Bounds from closed walks for the mass-imbalanced Hubbard model on a branched chain with three sites per cell at n = 1

Spin-½ electrons move on an infinite one-dimensional lattice with sites A, B and C in each cell. Each cell's bonds, with the far end's cell offset in brackets, are of three types:
  α: A–B, with t↑ = 1, t↓ = 0.4
  β: B–B(1), with t↑ = 1, t↓ = 0.4
  γ: A–C, with t↑ = 1.5, t↓ = 0.6
Coordination numbers are 2 for A, 3 for B, and 1 for C.

  H = Σ_bonds [−t↑ T↑_ij − t↓ T↓_ij] + Σ_sites U d_i,

with T↑_ij = c†_i↑ c_j↑ + h.c., T↓_ij = c†_i↓ c_j↓ + h.c., n_i = n_i↑ + n_i↓ and d_i = n_i↑ n_i↓. Here U = 8. There is n = 1 electron per site, with any magnetization, and e is the ground-state energy per site. What do closed walks prove about e and ⟨d⟩?

Bounds are rounded outwards (lower ones down, upper ones up). Gaps come from the printed bounds, as does the percentage after “at least”, which is rounded down.

The Langer–Mattis bound. The lattice is bipartite, so averaging over particle–hole conjugation makes every ⟨n_iσ⟩ = ½. Then b_iσ = (2n_i,−σ − 1)c_iσ has {b, b†} = 1 and ⟨{c, b†}⟩ = 0, so c and b obey Pauli's principle as two orbitals would. Since d = (c†b + b†c)/4 + n_σ/2, H is quadratic in them apart from U/4 per site, and a level ε of the spin-up hopping matrix gives the block [[ε, 10/7], [10/7, 0]] for spin up and 0.4 times that for spin down, with U shared in the ratio of the hoppings. Filling the negative levels gives
  e ≥ 2 − avg √(0.49ε² + 4),
where avg is the mean over that matrix's spectrum. The Fermi sea of the mean hopping in a staggered magnetic field ±Δ has ⟨d_i⟩ = ¼ − m_i², m_i being its staggered shift of ⟨n_i↑⟩. With |U|m² ≥ 2Δm − Δ²/|U|,
  e ≤ 2 + Δ²/8 − avg √(0.49ε² + Δ²).

At wave number k the levels solve ε³ + (2 cos k)ε² − 3.25ε − 4.5 cos k = 0. Let w count the walks of j steps to each site, weighted by the product of their t. Then Σw², averaged over the start, is M_2j = avg ε^2j.
  From A, by j:
    1: 1.5 on C; 1 on B. Σw² = 3.25.
    2: 3.25 on A; 1 on B(−1), B(1). Σw² = 12.5625.
    3: 5.25 on B; 4.875 on C; 1 on B(−2), A(−1), A(1), B(2). Σw² = 55.328125.
    4: 12.5625 on A; 7.25 on B(−1), B(1); 1.5 on C(−1), C(1); 1 on B(−3), A(−2), A(2), B(3). Σw² = 69489/256.
  From B, by j:
    1: 1 on B(−1), A, B(1). Σw² = 3.
    2: 3 on B; 1.5 on C; 1 on B(−2), A(−1), A(1), B(2). Σw² = 15.25.
    3: 5.25 on A; 5 on B(−1), B(1); 1.5 on C(−1), C(1); 1 on B(−3), A(−2), A(2), B(3). Σw² = 86.0625.
    4: 15.25 on B; 7.875 on C; 7.25 on A(−1), A(1); 7 on B(−2), B(2); 1.5 on C(−2), C(2); 1 on B(−4), A(−3), A(3), B(4). Σw² ≈ 506.20.
    5: 29.5 on B(−1), B(1); 27.0625 on A; 10.875 on C(−1), C(1); 9.25 on A(−2), A(2); 9 on B(−3), B(3); 1.5 on C(−3), C(3); 1 on B(−5), A(−4), A(4), B(5). Σw² ≈ 3051.0.
  From C, by j:
    1: 1.5 on A. Σw² = 2.25.
    2: 2.25 on C; 1.5 on B. Σw² = 7.3125.
    3: 4.875 on A; 1.5 on B(−1), B(1). Σw² = 28.265625.
    4: 7.875 on B; 7.3125 on C; 1.5 on B(−2), A(−1), A(1), B(2). Σw² = 31869/256.
Carried on to j = 6, this gives M_2 = (3.25 + 3 + 2.25)/3 = 17/6, M_4 = (12.5625 + 15.25 + 7.3125)/3 = 281/24, M_6 = 5429/96, M_8 = 38491/128, M_10 ≈ 1703.1 and M_12 ≈ 10050. Numbers marked ≈ are rounded from exact fractions, which the later steps use.

In x = ε², the square root has negative even derivatives and positive odd ones. So Gauss's quadrature overestimates its mean, and Radau's, with an extra node at x = 0, underestimates it.
  One Gauss node, at M_2: e ≥ 2 − √(0.49 × 17/6 + 4) ≥ −0.3213.
  One Radau node, at M_4/M_2 = 281/68 with weight M_2²/M_4 = 578/843, and Δ = 3.8: 2 + 1.805 − (265/843) × 3.8 − (578/843)√(0.49 × 281/68 + 14.44) gives e ≤ −0.1716.
More nodes are zeros of the orthogonal polynomials P_(j+1) = εP_j − a_j P_(j−1), with a_j = 17/6, 265/204, 9999/4505, 148699/80295, ≈1.6240, ≈1.1600. An equation with ≈ has rounded coefficients, and the nodes solve the exact one. Each sum is of weight × square root, and its bound is certified from unrounded values.
  Gauss, to M_6: 1060x² − 6733x + 6666 = 0 at 1.22711 and 5.12477; 0.58790 × 2.14506 + 0.41210 × 2.55169 ≈ 2.31263, so e ≥ −0.3127.
  Radau, to M_8, Δ = 3.8: 1212x² − 9943x + 16897 = 0 at 2.40362 and 5.80017; 0.17255 × 3.80000 + 0.57882 × 3.95193 + 0.24863 × 4.15717 ≈ 3.97674, so e ≤ −0.1717.
  Gauss, to M_10: x³ − 9.8278x² + 24.257x − 10.213 ≈ 0 at 0.52785, 3.14187 and 6.15806; 0.31978 × 2.06365 + 0.50537 × 2.35362 + 0.17485 × 2.64905 ≈ 2.31255, so e ≥ −0.3126.
  Radau, to M_12, Δ = 3.8: x³ − 10.988x² + 33.773x − 26.384 ≈ 0 at 1.19584, 3.51500 and 6.27690; 0.10576 × 3.80000 + 0.31352 × 3.87633 + 0.42967 × 4.02024 + 0.15105 × 4.18517 ≈ 3.97674, so e ≤ −0.1717.
Walks of 16, 24 or 32 steps give −0.3126 ≤ e ≤ −0.1717, in <0.1 s. By Radau's rule the lower formula is at most −0.3125.

Anderson's bound instead spreads one cell of H − μN over equivalent terms of an operator h on the sites A0 B0 C0 A1 B1 C1, numbered from 1, and takes its lowest level over all particle numbers. Sites are named by position, so B1 is site B of cell 1. The best weights, at μ = 4.72, round to
  h = −0.4(T↓_12 + T↓_45)/2 − 0.4 T↓_25 − 0.6(T↓_13 + T↓_46)/2 − (T↑_12 + T↑_45)/2 − T↑_25 − 1.5(T↑_13 + T↑_46)/2 + 8(d_1 + d_4)/2 + 8(d_2 + d_5)/2 + 8(d_3 + d_6)/2 − 4.72(n_1 + n_4)/2 − 4.72(n_2 + n_5)/2 − 4.72(n_3 + n_6)/2.
With 0, 1, 2, … electrons the lowest levels are about 0.00, −3.65, −6.83, −9.72, −11.68, −13.54, −15.194, −14.26, −13.12, −11.88, −9.71, −7.25, −4.32. The proved minimum gives e ≥ [−15.1943 + 4.72 × 3]/3 ≥ −0.3448.
Below, U varies, and the best bounds' gap is relative to |upper bound|. Where it is lower, the upper bound is from a state with the down spins frozen on one sublattice.
U | Langer–Mattis | cluster | upper bound | gap
2 | −0.7191 | −0.8282 | −0.5955 | 21%
4 | −0.5145 | −0.5826 | −0.3335 | 54%
8 | −0.3126 | −0.3448 | −0.1717 | 82%
16 | −0.1685 | −0.1829 | −0.0871 | 93%
32 | −0.0861 | −0.0930 | −0.0440 | 96%
The cluster is better in no row. At large U the two formulas tend to −(833/300)/|U| and −(833/600)/|U|.

At U = 8, a matrix-product state of bond dimension 100 improves the upper bound to −0.2571, so at least 60% of the gap between the two 32-step bounds lies on the upper side. Thus −0.3126 ≤ e ≤ −0.2571. The lower bound comes from walks of 32 steps, by a separate certificate that is not shown. Since e is concave in U with slope ⟨d⟩, the chord to U = 16 gives ⟨d⟩ ≥ (−0.1685 + 0.2571)/8 ≥ 0.011, and that to U = 4 gives ⟨d⟩ ≤ (−0.2571 + 0.5145)/4 ≤ 0.065. Uncertified, the lower formula's slope is 0.032, and the best trial state has 0.029.